A particle in a dodecomino

· · A B C ·
· D E F G H
I J K L · ·

A to L are unit squares. Bound the lowest eigenvalue λ of the continuum −∇² in the lettered region, with ψ = 0 on its walls. How is the kinetic energy shared between the directions?

Bounds, including the ranges in percent, are rounded outwards (lower ones down, upper ones up). Gaps and those ranges come from the printed bounds.

Enlarging the region lowers λ, so the enclosing 6×3 box gives λ ≥ π²(1/36 + 1/9) ≥ 1.370. Rounding it into a disc of the same area 12 also lowers it (Faber–Krahn), so λ ≥ 2.4048²π/12 ≥ 1.514. Along a wall-to-wall chord of length ℓ, the kinetic energy is at least π²/ℓ² per unit probability. Summed over the axis-parallel chords through a point, 1/ℓ² is 1/25 + 1/9 = 34/225 in E and F; 1/16 + 1/9 = 25/144 in K and L; 1/9 + 1/9 = 2/9 in A and B; 1/25 + 1/4 = 29/100 in D and G; 1/16 + 1/4 = 5/16 in J; 1/9 + 1/4 = 13/36 in C; and no less in H and I. So λ ≥ 34π²/225 ≥ 1.491.

The inscribed 3×2 rectangle ABCEFG gives λ ≤ 13π²/36 ≤ 3.565. A better trial state mixes the normalized ground states of three rectangles, each extended by zero: u₁ on ABCEFG (3×2, level 3.565), u₂ on ABEFKL (2×3, level 3.565) and u₃ on DEFJKL (3×2, level 3.565). Where they overlap, (∫uᵢuⱼ, ∫∇uᵢ·∇uⱼ) is (0.656, 1.44) for u₁u₂ and u₂u₃; (0.193, −0.458) for u₁u₃. These are rounded to the safe side, and ψ = 5u₁ + 2u₂ + 5u₃ has ∫ψ² ≥ 89.89 and ∫|∇ψ|² ≤ 227.21, so λ ≤ 2.528.

Hersch's method gives each shared edge its own number p, and adds p∫ψ² over that edge to the energy on one side and −p∫ψ² on the other, which changes nothing in total. Each square then separates into intervals with these Robin coefficients at their ends (∞ at walls), and λ is at least the lowest square's level. The table gives each interval's two coefficients and its ground state, with rounded constants and coordinates measured within the square, and adds up the exact levels, each rounded down.

square | x ends: ground state | y ends: ground state | level ≥
A | (∞, −0.13): sin(1.48x) | (−1.02, ∞): sinh(0.245(1−y)) | 2.200 − 0.061 = 2.139
B | (0.13, 0.69): cos(0.841x − 0.15) | (−0.47, ∞): sin(1.20(1−y)) | 0.706 + 1.431 = 2.137
C | (−0.69, ∞): sin(0.935(1−x)) | (−0.54, ∞): sin(1.12(1−y)) | 0.874 + 1.259 = 2.133
D | (∞, −1.23): sinh(0.850x) | (0.21, ∞): sin(1.69(1−y)) | −0.723 + 2.870 = 2.147
E | (1.23, 0): cos(0.926(1−x)) | (0.47, 1.02): cos(1.13y − 0.39) | 0.856 + 1.274 = 2.130
F | (0, 1.24): cos(0.928x) | (1.02, 0.47): cos(1.13y − 0.73) | 0.861 + 1.274 = 2.135
G | (−1.24, 2.8): sinh(1.14(1−x) + 0.43) | (∞, 0.54): sin(1.85y) | −1.292 + 3.438 = 2.146
H | (−2.8, ∞): sinh(2.78(1−x)) | (∞, ∞): sin(πy) | −7.720 + 9.869 = 2.149
I | (∞, −2.8): sinh(2.78x) | (∞, ∞): sin(πy) | −7.720 + 9.869 = 2.149
J | (2.8, −0.69): sin(0.323x + 0.11) | (∞, −0.21): sin(1.42y) | 0.104 + 2.028 = 2.132
K | (0.69, 0.13): cos(0.841x − 0.69) | (∞, −0.47): sin(1.20y) | 0.706 + 1.431 = 2.137
L | (−0.13, ∞): sin(1.48(1−x)) | (∞, −1.02): sinh(0.245y) | 2.200 − 0.061 = 2.139

Hence λ ≥ 2.130, set by E. Subdividing tightens this. Each row below uses the optimal p on its grid for the lower bound, and Rayleigh–Ritz with piecewise biquadratic functions for the upper one. Graded parts grow as 1:3:5:… from both ends.

parts per side | numbers p | functions | lower | upper | gap/upper | time
1 | 15 | 31 | 2.136 | 2.330 | 8.3% | 9 ms
2 equal | 78 | 157 | 2.210 | 2.309 | 4.3% | 20 ms
4 equal | 348 | 697 | 2.254 | 2.301 | 2.0% | 40 ms
8 equal | 1464 | 2929 | 2.277 | 2.298 | 0.91% | 0.1 s
8 graded | 1464 | 2929 | 2.285 | 2.296 | 0.48% | 0.1 s
16 graded | 6000 | 12001 | 2.2924 | 2.2956 | 0.14% | 0.7 s

The certificate's 2.130 closes 79% of the gap between Faber–Krahn's 1.514 and the upper bound 2.2956.

Let T be the ground state's kinetic energy along the x axis. Multiplying that term by t is the same as dividing lengths along the axis by √t, and the new level is at most 2.2956 + (t − 1)T.

t | lower | upper | hence
0.25 | 1.5087 | 1.5106 | T ≤ 1.05
0.64 | 1.9500 | 1.9539 | T ≤ 0.960
0.81 | 2.1154 | 2.1200 | T ≤ 0.949
1.21 | 2.4751 | 2.4812 | T ≥ 0.854
1.44 | 2.6697 | 2.6767 | T ≥ 0.850
4 | 4.576 | 4.593 | T ≥ 0.760

With 2.2924 ≤ λ ≤ 2.2956, T is 37% to 42% of λ along x (the best trial state has 39.3%).